Raising a lower bound a few Pauli strings at a time: 4 electrons in 4 orbitals of Cu(CH₃)₂⁺

Cu(CH₃)₂⁺, bent to 120°. Its heavy atoms lie in the yz plane. Bond lengths in Å: Cu–C2, Cu–C6 1.85. We keep 4 electrons in 4 localized RHF/def2-SVP orbitals, and freeze the other 42. Filled in the mean field: 1 = dyz(Cu), 2 = σ(C2–Cu–C6). Empty: 3 = σ*(C2–Cu–C6), 4 = σ*′(C2–Cu–C6).

We keep only the states in which each of the orbital pairs (1, 3) and (2, 4) holds one up and one down electron. Each electron is then a qubit, which is 0 in the first orbital of its pair and 1 in the second. Qubits 1 and 2 are the pairs' up electrons, and 3 and 4 their down electrons. Leaving out states can only raise the energy, so a lower bound for these qubits is not one for the whole active space. In Pauli strings, with rounded coefficients in millihartree and without its constant or any very small terms, H is defined as the average of this sum and its image under the exchange of qubits 1 ↔ 3 and 2 ↔ 4:
160 X1 − 385 Z1 + 34 X2 − 456 Z2 + 4 X1X2 − 18 X1Z2 − 5 Y1Y2 − 6 Z1X2 + 5 Z1Z2 + 143 X1X3 − 169 X1Z3 + 56 Z1Z3 + 90 X1X4 + 26 X1Z4 − 56 Z1X4 − 7 Z1Z4 + 42 X2X4 + 28 X2Z4 + 15 Z2Z4

E₀ is the lowest eigenvalue of this H. Its energy is linear in the moments, the expectation values of Pauli strings. As H is real, we can take the state to be real, so that strings with an odd number of Y's have moment zero. We also average the state over the exchange, so that a string and its image have the same moment. Minimizing ⟨H⟩ over all values of the moments that meet a chosen set of necessary conditions is a semidefinite program, and gives a lower bound (the moment or sum-of-squares hierarchy, or bootstrap).

The conditions that we impose are:
- Box bounds: every moment is within ±1.
- The square O†O has ⟨O†O⟩ ≥ 0 for every real combination O of the operators in a chosen basis, so that their moment matrix ⟨A†B⟩ is positive semidefinite. The basis can hold 1 and any string, times i if it has an odd number of Y's. Products follow from X² = Y² = Z² = 1, XY = iZ, YZ = iX and ZX = iY. A moment enters the program when it first appears in H or in a condition, so a larger basis can bring new unknowns. So we test a candidate on the known part of its matrix, leaving out the operators whose products with it are new moments.

This H is small enough to diagonalize, so we do that first. To make a trial state, we take the main kets of the exact lowest state, and optimize and round their amplitudes. This trial state, which we don't normalize, gives an upper bound. Its kets give the qubits in order, with Z = 1 on 0 and Z = −1 on 1.
ψ = 500|0000⟩ − 110|1010⟩ + 46|1000⟩ + 46|0010⟩ − 41|0110⟩ − 41|1001⟩ − 25|0101⟩ + 13|1100⟩ + 13|0011⟩ − 10|0100⟩ − 10|0001⟩ + 9|1110⟩ + 9|1011⟩ + 7|1111⟩ − 3|1101⟩ − 3|0111⟩
Its energy is U ≈ −812.832, and its correlation energy, counted from its first ket, is 41. By the gap we mean U minus the lower bound, and by a gain or loss a rise or fall of the lower bound. We also use E₀ to judge our progress and decide when to stop.

We start with these operators in the basis:
Basis: 1, X1, Z1, X2, Z2, X3, Z3, X4, Z4
The bound is then −1081.7.

At each step we look for single operators or small groups that would rule out the current minimizer, and shortlist them, mainly by cheap estimates that use ψ. We try each candidate by solving again, and keep the one that raises the bound most per operator. Those that we show or work through are picked afterwards: the winner, and a sample that favours large gains and violations. Choices are made before rounding, and ties or very near ties are broken arbitrarily. Gains, losses and computed bounds follow from the rounded gaps, so a very small gain or loss shows as zero. Moments, matrix entries, weights and other diagnostics are each rounded from unrounded values, so they can disagree in the last digits, or show as zero when small. Numbers are computed in floating point unless they are called proved. Proved bounds are rounded outwards, and the windows between them come from the printed numbers, as do percentages. By the minimizer we mean the optimal moments, taken near their analytic centre if they aren't unique.

In tables, O combines the new operators, and perhaps some already in the basis, so that its square has a negative average at the minimizer.

Steps 1 and 2, showing only what we keep:
step | gap | add | O | ⟨O†O⟩ | in ψ | gain
1 | 268.9 | iY1 | X1 + 0.7 iY1 + 0.7 X4 | −0.77 | 0.51 | 156.4
2 | 112.5 | iY2 | iY2 − 0.8 iY1 + 0.8 X2 − 0.6 X1 | −1.7 | 0.17 | 90.7

The dual solution is a certificate: it writes ⟨H⟩ as the bound plus nonnegative terms, such as weighted squares. A term's slack is its value in ψ, so the slacks add up to the gap and show where the bound, or ψ, falls short. In a tight certificate, an operator's square can therefore have a large weight only if the operator nearly annihilates ψ. A certificate's split into squares isn't unique, so squares that we quote in different places can come from different splits.

Step 3. The gap is 21.81. We try 50 candidates, and show 12.
The minimizer has ⟨Z1Z3⟩ = 0.26 (0.94 in ψ), ⟨X1X3⟩ = −0.59 (−0.40 in ψ; coefficient 143 in ⟨H⟩, counting every term with this moment) and ⟨Z1⟩ = 0.79. For O = Z1 + Z3 − 0.9 X1X3 − 1.8,
⟨O†O⟩ = 6.05 + 2⟨Z1Z3⟩ − 7.2⟨Z1⟩ + 3.24⟨X1X3⟩ = 6.05 + 0.52 − 5.69 − 1.91 = −1.03, against 0.30 in ψ.
Adding X1X3 would bring in the new moments ⟨X1X2X3⟩ and ⟨X1Z2X3⟩. It gains 19.31.
Gains from other candidates: X1X2 and iX1Y2 → 1.06; X1Z2 → 0.19; iY1Z2 → 0.11; iX1Y3 → 0.20; X1Z3 → 17.78; Z1Z3 → 5.54; X1Z4 → 0.15; iY2X3 → 0.35; X2Z4 and iY2Z4 → 1.24; Z2X4 and iZ2Y4 → 1.06; Z1Z3Z4 → 2.22.
We keep X1X3. The new certificate has X1X3 in the square of iY1 + 0.9 X1 + 0.58 X1X3 + 1.25 + …, with weight 62, and its cross terms with X1X3 supply 89 of the coefficient 143 of ⟨X1X3⟩ in ⟨H⟩.

Step 4. The gap is 2.503. We try 50 candidates, and show 6.
Terms with most slack, taking at most one from each block: the square of iY1 + 0.92 X1 − 0.75 Z1 + 1.99 + … with weight 31 has 1.4.
The minimizer has ⟨Z2Z4⟩ = 0.891 (0.97 in ψ), ⟨Z2⟩ = 0.9698 and ⟨X2X4⟩ = −0.132. For O = X2 + 0.5 iY2 − 0.5 X2Z4 + 0.1 X4,
⟨O†O⟩ = 1.51 − 2⟨Z2⟩ + 0.2⟨X2X4⟩ + 0.5⟨Z2Z4⟩ = 1.5100 − 1.9396 − 0.0264 + 0.4455 = −0.0105, against 0.014 in ψ.
Adding X2Z4 would bring in 5 new moments. It gains 0.504.
Other candidates:
add | O | ⟨O†O⟩ | in ψ | gain
Z1Z4 | Z1 + Z4 − Z1Z4 − 1 | −0.065 | 0.11 | 0.042
Z2X3 | Z2X3 + 0.8 X1 − 0.8 Z2 + 0.7 iY1 − 0.6 X3 + 0.7 | −0.10 | 0.063 | 0.326
X2X4 | Z2 + Z4 − 0.3 X2X4 − 2 | −0.045 | 0.063 | 0.568
Z2Z4 | Z2 + Z4 − Z2Z4 − 1 | −0.19 | 0.041 | 0.612
Z1Z2Z4 | Z2 + 0.9 X1X3 − 0.8 Z1 + 0.8 Z4 − 0.8 Z1Z2Z4 − 0.34 X1 | −0.013 | 0.093 | 0.032
We keep Z2Z4.

Step 5. The gap is 1.891. We try 50 candidates, and show 8.
The minimizer has ⟨X1Z2X3⟩ = −0.54 (−0.39 in ψ; coefficient 0 in ⟨H⟩), ⟨Z1⟩ = 0.87, ⟨Z2⟩ = 0.97 and ⟨X1X3⟩ = −0.41. For O = X1 + X3Z4 + 0.8 iY1 − 0.5 X3,
⟨O†O⟩ = 2.89 + 2⟨X1Z2X3⟩ − 1.6⟨Z1⟩ − ⟨X1X3⟩ − ⟨Z2⟩ = 2.890 − 1.080 − 1.392 + 0.410 − 0.970 = −0.142, against 0.13 in ψ.
Adding X3Z4 would bring in the new moments ⟨X1Z2Z3⟩ and ⟨X1Z2X4⟩. It gains 0.409.
Other candidates:
add | O | ⟨O†O⟩ | in ψ | gain
iY1Z2 | iY1 + 0.6 X1 − 0.5 iY1Z2 + 0.3 X3 − 0.1 Z3 | −0.020 | 0.023 | 0.320
X2Z4 | Z4 + 0.8 Z2 − 0.8 Z2Z4 + 0.6 X2 − 0.6 X2Z4 − 1 | −0.021 | 0.035 | 0.205
X1Z2Z4 | Z4 − X1Z2Z4 + 0.7 X1 − 0.4 X3 + 0.3 X1X3 − 0.8 | −0.11 | 0.21 | 0.574
X2Z3Z4 | X2 + 0.8 iY2 + 0.2 X3 − 0.2 X2Z3Z4 + 0.1 X4 − 0.1 X1X3 | −0.011 | 0.012 | 0.455
Z2X3Z4 | X1 + 0.8 iY1 + 0.6 Z2X3Z4 | −0.16 | 0.13 | 0.334
X1Z2X3Z4 | X1X3 + Z2Z4 − X1Z2X3Z4 − 1 | −0.66 | 0.19 | 0.287
iX1Z2Y3Z4 | Z3 + 0.6 iX1Z2Y3Z4 − 0.8 | −0.16 | 0.13 | 0.273
We keep X1Z2Z4. The new certificate has X1Z2Z4 in the square of X1 + 0.72 iY1 − 0.32 Z1 − 0.26 X1Z2Z4 + 0.26 Z4 + …, with weight 58, and its cross terms with X1Z2Z4 supply −8.0 of the coefficient −18 of ⟨X1Z2⟩ in ⟨H⟩.

Step 6. The gap is 1.317. We try 50 candidates, and show 9.
Terms with most slack: the square of iY1 + 0.88 X1 − 0.74 Z1 + 1.3 + … with weight 54 has 0.55.
The minimizer has ⟨X1Z2X3Z4⟩ = −0.463 (−0.38 in ψ; coefficient 0 in ⟨H⟩), ⟨Z1⟩ = 0.875 and ⟨X1Z2Z3Z4⟩ = 0.25. For O = X1Z2Z4 + 0.9 iY1Z2Z4 + 0.5 X3 − 0.2 Z3,
⟨O†O⟩ = 2.1 − 1.8⟨Z1⟩ + ⟨X1Z2X3Z4⟩ − 0.4⟨X1Z2Z3Z4⟩ = 2.100 − 1.575 − 0.463 − 0.100 = −0.038, against 0.053 in ψ.
Adding iY1Z2Z4 would bring in the new moments ⟨Y1Y2Z4⟩ and ⟨Y1Z2Y4⟩. It gains 0.244.
Gains from other candidates: Z1X2 and iZ1Y2 → 0.147; X1Z3 → 0.226; iY3Z4 → 0.057; X1X2X3 → 0.230; X1Z2X3 → 0.118; Z1Z2X3 → 0.056; X2Z3Z4 → 0.227; Z2X3Z4 → 0.179.
We keep iY1Z2Z4. The new certificate has iY1Z2Z4 in the square of Z3 − 0.9 X1X3 − 0.29 iY1Z2Z4 − 1.97 + …, with weight 10.

Step 7. The gap is 1.073. We try 51 candidates, and show 7.
add | O | ⟨O†O⟩ | in ψ | gain
iY4 | X4 + iY4 + 0.7 X1 + 0.5 iY1Z2Z4 + 0.2 X3 | −0.037 | 0.030 | 0.013
Z1Z4, X1Z2X4, iX1Z2Y4 | X1Z2X4 + iX1Z2Y4 + 0.7 Z2 − 0.5 Z1Z4 + 0.2 X1X3 | −0.046 | 0.026 | 0.264
X2Z4 | Z4 + 0.9 Z2 − 0.9 Z2Z4 + 0.4 X2 − 0.4 X2Z4 − 1 | −0.0079 | 0.034 | 0.210
X2Z4, iY2Z4 | X2 + iY2 − X2Z4 − iY2Z4 − 0.4 X1 + 0.4 X1Z2Z4 | −0.018 | 0.024 | 0.307
iZ2Y4 | X1 + 0.8 iY1 + 0.7 X4 + 0.6 iZ2Y4 + 0.4 X3 − 0.2 Z1 | −0.057 | 0.019 | 0.051
iZ1Z2Y4 | X1 + 0.9 iY1Z2Z4 + 0.6 X4 + 0.6 iZ1Z2Y4 + 0.4 X3 − 0.2 Z1 | −0.054 | 0.084 | 0.006
iX1Z2Y3Z4 | Z2 + Z4 − Z2Z4 + 0.2 X1X3 + 0.17 iX1Z2Y3Z4 − 0.9 | −0.0033 | 0.044 | 0.029
We keep X2Z4.

Step 8. The gap is 0.863. We try 51 candidates, and show 6.
Terms with most slack: the square of X1 + 0.97 iY1 − 0.85 Z1 + 1.41 + … with weight 38 has 0.37.
The minimizer has ⟨Y1Z2Y4⟩ = 0.046 (0.13 in ψ; coefficient 0 in ⟨H⟩), ⟨X1Z2X4⟩ = −0.182 (−0.158 in ψ; coefficient 0 in ⟨H⟩), ⟨Z1⟩ = 0.88 and ⟨Z2⟩ = 0.976. For O = X1Z2X4 + 0.9 iX1Z2Y4 − 0.43 Z1 + 0.6,
⟨O†O⟩ = 2.3549 − 1.8⟨Z2⟩ + 1.2⟨X1Z2X4⟩ + 0.774⟨Y1Z2Y4⟩ − 0.516⟨Z1⟩ = 2.355 − 1.757 − 0.218 + 0.036 − 0.454 = −0.038, against 0.052 in ψ.
Adding X1Z2X4 and iX1Z2Y4 would bring in the new moments ⟨X1X2X4⟩, ⟨X1Y2Y4⟩ and ⟨X1Z2Z3X4⟩. They gain 0.399, and separately they gain 0.079 and 0.007.
Gains from other candidates: iY4 → 0.095; Z1Z2 → 0.040; Z1Z4, X1Z2X4 and iX1Z2Y4 → 0.485; iZ2Y4 → 0.053; X2Z3Z4 → 0.066.
We keep X1Z2X4 and iX1Z2Y4. To see why X1Z2X4 and iX1Z2Y4 go together, note that X1Z2X4|0000⟩ = −iX1Z2Y4|0000⟩. So this ket of ψ is annihilated by X1Z2X4 + iX1Z2Y4. Its square averages to 0.040 in ψ, against 1.0 for X1Z2X4 alone. The new certificate has X1Z2X4 in the square of X1Z2X4 + 0.94 iX1Z2Y4 − 0.64 Z1 + 0.38 X1 + …, with weight 7.1, and its cross terms with X1Z2X4 supply 5.5 of the coefficient 28 of ⟨X2Z4⟩ in ⟨H⟩.

Step 9. The gap is 0.464. We try 50 candidates, and show 5.
Terms with most slack: the square of X2 + 0.92 iY2 − 0.68 Z1 + 1.18 + … with weight 31 has 0.18.
add | O | ⟨O†O⟩ | in ψ | gain
Z1Z4 | Z4 − Z1Z4 + 0.9 Z2 − 0.73 Z2Z4 + 0.5 X1X3 + 0.2 iY1Z2Z4 | −0.031 | 0.023 | 0.086
X3X4, iX3Y4 | X1Z2X4 + iX1Z2Y4 + 0.8 X3X4 + 0.8 iX3Y4 + 0.2 Z3 | −0.052 | 0.030 | 0.101
X1Z2X3 | Z4 + 0.9 X1X3 − 0.9 X1Z2X3 − 0.7 Z2Z4 − 0.3 | −0.037 | 0.046 | 0.052
X1X3Z4 | Z2 + X1X3 − Z2Z4 − X1X3Z4 | −0.041 | 0.053 | 0.025
Z2Z3X4 | X1 + 0.85 iY1 + 0.45 X3 + 0.15 Z2Z3X4 − 0.1 X1X3 − 0.23 | −0.0037 | 0.0036 | 0.173
We keep Z2Z3X4. The new certificate has Z2Z3X4 in the square of X1 + 0.67 iY1 − 0.29 Z2 + 0.18 Z2Z3X4 − 0.37 + …, with weight 27, and its cross terms with Z2Z3X4 supply −2.8 of the coefficient −6 of ⟨Z1X2⟩ in ⟨H⟩.

Step 10. The gap is 0.291. We try 50 candidates, and show 6.
add | O | ⟨O†O⟩ | in ψ | gain
iY1Z2 | X1 + 0.9 iY1 − 0.8 iY1Z2 + 0.8 iY1Z2Z4 + 0.4 X3 − 0.2 Z3 | −0.018 | 0.0082 | 0.098
X2Z3 | X2 + 0.9 iY2 + 0.17 X3 − 0.1 X2Z3 + 0.09 X4 − 0.06 X1X3 | −0.0010 | 0.0022 | 0.069
Z1Z2X3 | iY1 + X1Z2Z4 + iY1Z2Z4 + 0.9 Z1Z2X3 + 0.8 X1 − 0.4 Z4 | −0.067 | 0.030 | 0.043
Z1X2Z4 | (no short one found with round coefficients and a sizeable violation) | – | – | 0.124
X1X3Z4 | Z2 + X1X3 − Z2Z4 − X1X3Z4 | −0.085 | 0.053 | 0.041
iZ2Z3Y4 | Z2Z3X4 + iZ2Z3Y4 + 0.7 X1 + 0.5 iY1Z2Z4 + 0.3 X3 | −0.034 | 0.020 | 0.092
We keep Z1X2Z4.

Step 11. The gap is 0.167. We try 50 candidates, and show 8.
Terms with most slack: the square of X2 + 0.86 iY2 + 0.18 iY1 + 0.17 X3 + … with weight 192 has 0.099.
add | O | ⟨O†O⟩ | in ψ | gain
iZ1Y3 | X2 + 0.9 iY2 + 0.7 X3 + 0.6 iZ1Y3 − 0.1 Z3 − 0.1 X1X3 | −0.012 | 0.013 | 0.016
Z1Z4 | Z1 + Z2 − Z1Z4 − Z2Z4 + 0.1 Z2Z3X4 | −0.0061 | 0.012 | 0.034
iX2Y4 | (no short one found with round coefficients and a sizeable violation) | – | – | 0.042
Z3X4, Z1Z3X4, Z1Z2Z3X4 | Z2Z3X4 − Z1Z2Z3X4 − 0.9 Z3X4 + 0.9 Z1Z3X4 + 0.5 X2Z4 − 0.5 Z1X2Z4 | −0.089 | 0.042 | 0.035
iZ3Y4 | X1 + 0.8 iY1 + 0.6 Z2Z3X4 + 0.5 iZ3Y4 + 0.4 X3 − 0.2 Z3 | −0.010 | 0.012 | 0.009
iZ1Y2Z4 | Z1X2Z4 + iZ1Y2Z4 − 0.3 Z2Z3X4 + 0.2 X4 + 0.1 X3 − 0.1 iY1Z2Z4 | −0.013 | 0.016 | 0.039
iZ2Z3Y4 | Z2Z3X4 + iZ2Z3Y4 + 0.5 X1 + 0.3 iY1Z2Z4 + 0.2 X3 − 0.1 Z1X2Z4 | −0.017 | 0.0069 | 0.022
iZ1Z2Z3Y4 | X2 − 0.5 X2Z4 + 0.43 iY2 − 0.38 iZ1Z2Z3Y4 − 0.27 Z2Z3X4 + 0.08 X1Z2X4 | −0.0083 | 0.023 | 0.008
We keep iX2Y4.

Step 12. The gap is 0.125. We try 50 candidates, and show 6.
Terms with most slack: the square of X2 + 0.87 iY2 + 0.3 iY1 + 0.3 + … with weight 155 has 0.056.
add | O | ⟨O†O⟩ | in ψ | gain
iY4 | X4 + 0.93 iY4 + 0.65 X2 + 0.56 iY2 − 0.13 iY1Z2Z4 − 0.1 X1X3 | −0.0027 | 0.0051 | 0.038
iY2X4 | (no short one found with round coefficients and a sizeable violation) | – | – | 0.047
iZ3Y4 | X1 + 0.8 iY1 + 0.6 Z2Z3X4 + 0.5 iZ3Y4 + 0.4 X3 − 0.2 Z3 | −0.012 | 0.012 | 0.017
iY1X2Z3 | X1Z2X4 + iX1Z2Y4 + 0.16 Z4 + 0.16 iY1X2Z3 − 0.13 Z1X2Z4 + 0.1 X2 | −0.0054 | 0.0050 | 0.012
iZ1Y2Z4 | Z1X2Z4 + iZ1Y2Z4 − 0.3 Z2Z3X4 + 0.2 X4 + 0.1 X3 − 0.1 iY1Z2Z4 | −0.011 | 0.016 | 0.026
Y1Z2Z3Y4 | Z2Z4 − 0.9 Z2 + 0.64 iX1Z2Y4 − 0.5 Y1Z2Z3Y4 + 0.26 Z2Z3X4 − 0.2 X4 | −0.0072 | 0.014 | 0.010
We keep iY2X4. Note that iY2X4|0000⟩ = iX2Y4|0000⟩. So this ket of ψ is annihilated by iY2X4 − iX2Y4. Its square averages to 0.060 in ψ, against 1.0 for iY2X4 alone. The new certificate has iY2X4 in the square of Z2Z4 − 0.69 Z2 − 0.31 iY2X4 + 0.77 + …, with weight 38, and its cross terms with iY2X4 supply 16 of the coefficient 42 of ⟨X2X4⟩ in ⟨H⟩.

Step 13. The gap is 0.078. We try 50 candidates, and show 4.
add | O | ⟨O†O⟩ | in ψ | gain
X1X2 | (no short one found with round coefficients and a sizeable violation) | – | – | 0.034
iZ3Y4 | X1 + 0.8 iY1 + 0.54 Z2Z3X4 + 0.4 X3 + 0.4 iZ3Y4 − 0.18 Z3 | −0.0033 | 0.0082 | 0.012
Z1Z2Z3 | X1Z2X4 + 0.9 iX1Z2Y4 + 0.6 Z2 − 0.45 Z1Z2Z3 − 0.1 X3 + 0.08 iY1Z2Z4 | −0.0020 | 0.0087 | 0.007
iZ2Z3Y4 | X1Z2X4 + iX1Z2Y4 − 0.9 Z2Z3X4 − 0.9 iZ2Z3Y4 + 0.1 Z2Z4 + 0.1 iY1Z2Z4 | −0.013 | 0.021 | 0.022
We keep X1X2. The new certificate has X1X2 in the square of X1Z2X4 + iX1Z2Y4 + 0.14 iY1Z2Z4 − 0.09 X1X2 − 0.08 iY1 + …, with weight 86, and its cross terms with X1X2 supply −1.2 of the coefficient −6 of ⟨Z1X2⟩ in ⟨H⟩.

With 14 operators added, the bound is −812.876 and the gap is 0.044. We stop here, because little is left to gain in this way.

Putting every allowed operator into the basis would leave a gap of 0.002.

A cheaper search takes the candidate with the highest score per operator at each step, without trying the others. Let −v be the lowest eigenvalue that the candidate's block would have at the minimizer, and s the average in ψ of that eigenvector's square. From the same start, each score picks up to 13 operators, and stops sooner if it finds no candidate that fits. These are its picks, and the gap after each:
By the violation v: iX1Y2 → 180.2; iY1X3 → 118.0; Z1X2Z3 → 109.3; Z1X2X4 → 98.7; Z2X3 → 76.4; X1X2X3X4 → 67.2; X1X3 → 57.5; X1Z3 → 21.83; X2Z3Z4 → 14.80; X2X4 → 9.85; Y1X2X3Y4 → 9.40; X1Z2Z4 → 9.12; iY4 → 4.24.
By the relative violation v/(v + s): X1Z3 → 159.3; X1X3 → 129.0; X1Z2Z4 → 78.6; Z2X3Z4 → 73.6; iZ2Y3Z4 → 72.6; Z2Z3X4 → 57.7; iY2Z3Z4 → 45.1; Z2Z4 → 27.37; X1X3Z4 → 26.81; iY3Z4 → 20.39; iY2Z4 → 19.29; Z3Z4 → 18.90; iY2X4 → 2.110.
By their product v²/(v + s): iX1Y2 → 180.2; iY1X3 → 118.0; Z1X2Z3 → 109.3; iY4 → 55.6; iX1Y3 → 42.7; Z1X3 → 15.12; X3Z4 → 11.52; Z1Z3 → 3.67; iY1X2Z3 → 2.751; Z2Z4 → 2.396; Z2X3Z4 → 1.656; Y1Y2Z3 → 1.340; X1Z2X4 → 0.912.
The search above left 0.078 after 13 operators.

The sum-of-squares certificate for the conditions that we chose, rounded to rational numbers and verified in exact arithmetic, proves E₀ ≥ −812.876. These are some of its main squares:
weight | operator | slack
107 | X1 + 0.83 iY1 − 0.59 Z1 + 0.64 + … | 0.019
100 | iX1Z2Y4 + 0.97 X1Z2X4 + 0.39 Z2Z4 − 0.18 Z2 + … | 0.004
56 | Z2 − 0.87 Z2Z4 + 0.31 iY2X4 + 0.27 X2 + … | 0.003
38 | X2 + 0.97 iY2 + 0.24 Z1 − 0.42 + … | 0.009
10 | Z1 + 0.96 Z3 − 0.9 X1X3 − 1.84 + … | 0.008
Note that X1|0000⟩ = −iY1|0000⟩. So this ket of ψ is annihilated by X1 + iY1. Its square averages to 0.24 in ψ, against 1.0 for X1 alone.
Note that iX1Z2Y4|0000⟩ = −X1Z2X4|0000⟩. So this ket of ψ is annihilated by iX1Z2Y4 + X1Z2X4. Its square averages to 0.040 in ψ, against 1.0 for iX1Z2Y4 alone.
Note that Z2|0000⟩ = Z2Z4|0000⟩. So this ket of ψ is annihilated by Z2 − Z2Z4. Its square averages to 0.040 in ψ, against 1.0 for Z2 alone.

With the trial state, we have proved −812.876 ≤ E₀ ≤ −812.831, a window of 0.045, or 0.11% of ψ's correlation energy. Our earlier diagonalization gave E₀ ≈ −812.833, so the lower bound is off by 0.043 and the upper by 0.002.